Heat-bath dynamics of a solid-on-solid interface between two walls

Each site of an infinite chain has a height from 0 to 4. There may be no step of size 3 and no step of size 4. A configuration's weight has a factor 1/2 for each step of size 2. At rate 1 each site is redrawn given all the others. Bound the generator's gap Δ in equilibrium.

All bounds are rounded outwards (lower ones down, upper ones up). The percentage width comes from the printed bounds, as does the percentage after “at least”, which is rounded down.

Minus the generator is H = Σhᵢ, with projectors hᵢ = 1 − (conditional average over site i). In each context, with a dot for that site, the odds of 0:1:2:3:4 are
4:4:1:0:0 in 0·0
2:2:1:0:0 in 0·1 1·0
1:2:1:0:0 in 0·2 2·0
0:1:1:0:0 in 0·3 3·0
4:4:4:1:0 in 1·1
1:2:2:1:0 in 1·2 2·1
0:1:2:1:0 in 1·3 3·1
0:0:1:1:0 in 1·4 4·1
1:4:4:4:1 in 2·2
0:1:2:2:1 in 2·3 3·2
0:0:1:2:1 in 2·4 4·2
0:1:4:4:4 in 3·3
0:0:1:2:2 in 3·4 4·3
0:0:1:4:4 in 4·4
Elsewhere its value is forced.
The moves connect all fillings of 2 or more sites, so only constants are invariant.

Path coupling gives Δ ≥ κ if a one-site difference between two copies always heals faster, by κ, than it spreads. The same update rule extends to forbidden configurations, so the copies may pass through those. The difference heals at rate 1, and spreads at the total variation by which it shifts a neighbour's law. When the site beyond is 0, 1, 2, 3, 4, that is:
difference | either side | worst total
0/1 | 4/45, 12/65, 1/4, 1/4, 1/2 | 1
0/2 | 7/36, 3/10, 11/28, 1/2, 3/4 | 3/2
0/3 | 4/9, 11/20, 7/12, 8/13, 4/5 | 8/5
0/4 | 8/9, 4/5, 3/4, 4/5, 8/9 | 16/9
1/2 | 3/20, 11/78, 4/21, 1/4, 1/4 | 1/2
1/3 | 2/5, 19/52, 1/3, 19/52, 2/5 | 4/5
1/4 | 4/5, 8/13, 7/12, 11/20, 4/9 | 8/5
2/3 | 1/4, 1/4, 4/21, 11/78, 3/20 | 1/2
2/4 | 3/4, 1/2, 11/28, 3/10, 7/36 | 3/2
3/4 | 1/2, 1/4, 1/4, 12/65, 4/45 | 1
So κ = 1 − 16/9 = −7/9, which fails.

H² is H plus anticommutators, and only nearby ones can be negative. They obey {hᵢ,hⱼ} ≥ −c(hᵢ + hⱼ), with c the largest canonical correlation below 1 between the two sites, given the rest. The leading cases, one for each nonzero value:
context | joint weights | c²
0··0 | [[4,4,1,0,0], [4,4,2,0,0], [1,2,1,0,0], [0,0,0,0,0], [0,0,0,0,0]] | 32400x² − 1009x + 4 = 0, x = 0.0265
0··1 | [[4,4,2,0,0], [4,4,4,1,0], [1,2,2,1,0], [0,0,0,0,0], [0,0,0,0,0]] | 140400x² − 12884x + 55 = 0, x = 0.0873
0··2 | [[4,8,4,0,0], [4,8,8,4,0], [1,4,4,4,1], [0,0,0,0,0], [0,0,0,0,0]] | 60480x² − 10996x + 223 = 0, x = 0.159
0··3 | [[0,2,2,0,0], [0,2,4,2,0], [0,1,2,2,1], [0,0,0,0,0], [0,0,0,0,0]] | 320x² − 80x + 3 = 0, x = (5 + √10)/40
0··4 | [[0,0,1,0,0], [0,0,2,2,0], [0,0,1,2,1], [0,0,0,0,0], [0,0,0,0,0]] | (16x − 1)(4x − 1) = 0, x = 1/4
1··1 | [[4,4,2,0,0], [4,4,4,1,0], [2,4,4,2,0], [0,1,2,1,0], [0,0,0,0,0]] | 0.146
1··2 | [[2,4,2,0,0], [2,4,4,2,0], [1,4,4,4,1], [0,1,2,2,1], [0,0,0,0,0]] | 786240x³ − 179712x² + 3307x − 10 = 0, x = 0.209
1··3 | [[0,4,4,0,0], [0,4,8,4,0], [0,4,8,8,4], [0,1,4,4,4], [0,0,0,0,0]] | 389376x³ − 94864x² + 2872x − 9 = 0, x = 0.209
So c ≤ 1/2: H² ≥ (1 − 2c)H just fails.

The transfer matrix on 0, 1, 2, 3, 4 is [[2,2,1,0,0], [2,2,2,1,0], [1,2,2,2,1], [0,1,2,2,2], [0,0,1,2,2]]/2. From (2x² − 3x − 1)(4x³ − 14x² + 2x + 1) = 0 its top eigenvalue is 3.327, with eigenvector (1, 1.477, 1.699, 1.477, 1). Unrounded, these give P(0) = 0.108, P(1) = 0.236, P(2) = 0.312, P(3) = 0.236, P(4) = 0.108.

Upper bounds. A test function Σₓe^(ikx)uₓ gives Δ ≤ f/S, its Dirichlet form over its variance, per site. Below, [w] is 1 where the string w occurs and 0 elsewhere. For u = [0] at k = 0, f sums probability × rate × |change|² over one direction of each move that contributes: 0(1→0)0 0.0097622 × 4/9 × 1; 0(1→0)1 0.014423 × 2/5 × 1; 0(1→0)2 0.016590 × 1/4 × 1; 0(2→0)0 0.0024405 × 4/9 × 1; 0(2→0)1 0.0072114 × 2/5 × 1; 0(2→0)2 0.0082951 × 1/4 × 1; 1(1→0)0 0.014423 × 2/5 × 1; 1(1→0)1 0.021308 × 4/13 × 1; 1(1→0)2 0.024511 × 1/6 × 1; 1(2→0)0 0.0072114 × 2/5 × 1; 1(2→0)1 0.021308 × 4/13 × 1; 1(2→0)2 0.024511 × 1/6 × 1; 1(3→0)1 0.0053271 × 4/13 × 1; 1(3→0)2 0.012255 × 1/6 × 1; 2(1→0)0 0.016590 × 1/4 × 1; 2(1→0)1 0.024511 × 1/6 × 1; 2(1→0)2 0.028194 × 1/14 × 1; 2(2→0)0 0.0082951 × 1/4 × 1; 2(2→0)1 0.024511 × 1/6 × 1; 2(2→0)2 0.028194 × 1/14 × 1; 2(3→0)1 0.012255 × 1/6 × 1; 2(3→0)2 0.028194 × 1/14 × 1; 2(4→0)2 0.0070485 × 1/14 × 1. S is the Fourier sum of the covariances at all distances, and both come from unrounded values. The best few distinct bounds from each length of string, with k the best multiple of π/2 or π/3 for each u:
u | mean | covariance at distance 0, 1, … | k | S | f | Δ ≤
height | 2.00 | 1.34, 0.715, 0.383 | 0 | 4.41 | 0.731 | 0.166
[0] | 0.108 | 0.0964, 0.0208, 0.0103 | 0 | 0.1808 | 0.07690 | 0.426
[0] − [3] | −0.128 | 0.328, 0.0870, 0.0460 | 0 | 0.697 | 0.248 | 0.356
[0] − [4] | 0 | 0.216, 0.0650, 0.0390 | 0 | 0.5127 | 0.1548 | 0.302
[00] | 0.0325 | 0.0314, 0.00871, 0.00188 | 0 | 0.056467 | 0.051444 | 0.912
[01] | 0.0480 | 0.0457, −0.00230, 0.00203 | 0 | 0.0494 | 0.0481 | 0.974
Optimizing u on 2, 3, 4 sites (14, 56, 220 parameters, 0.3 s) gives Δ ≤ 0.165, 0.163, 0.163 at k = 0.

Lower bounds. Let εₘ be the least nonzero level of m consecutive terms with the worst fixed boundary. Terms more than 1 apart commute, so their products are ≥ 0, and ‖h‖ ≤ 1. Squaring the block and adding its translates, as Knabe did, then gives Δ ≥ (mεₘ − 1)/(m − 1). Gosset and Mozgunov's weights j(m + 1 − j) on the terms give (25/21)(ε₄ − 1/5) at m = 4. A semidefinite program also finds a γ for which H² − γH splits into positive m-term pieces and positive distant products, so Δ ≥ γ.
m | largest matrix | εₘ ≥ | that boundary | Knabe | Gosset–Mozgunov | unknowns in the program | γ | seconds
2 | 19 | 1/2 | 0…4 | none | none | 86 | 0.0456 | 0.2
3 | 75 | 0.3480 | 2…2 | 0.022 | 1/15 | 1719 | 0.123 | 3
4 | 295 | 0.2822 | 2…2 | 0.0429 | 0.0978 | – | not run | 0.6

So 0.123 ≤ Δ ≤ 0.163, a width of 25% of the upper bound. The level ε₄ exceeds Δ by at least 73%.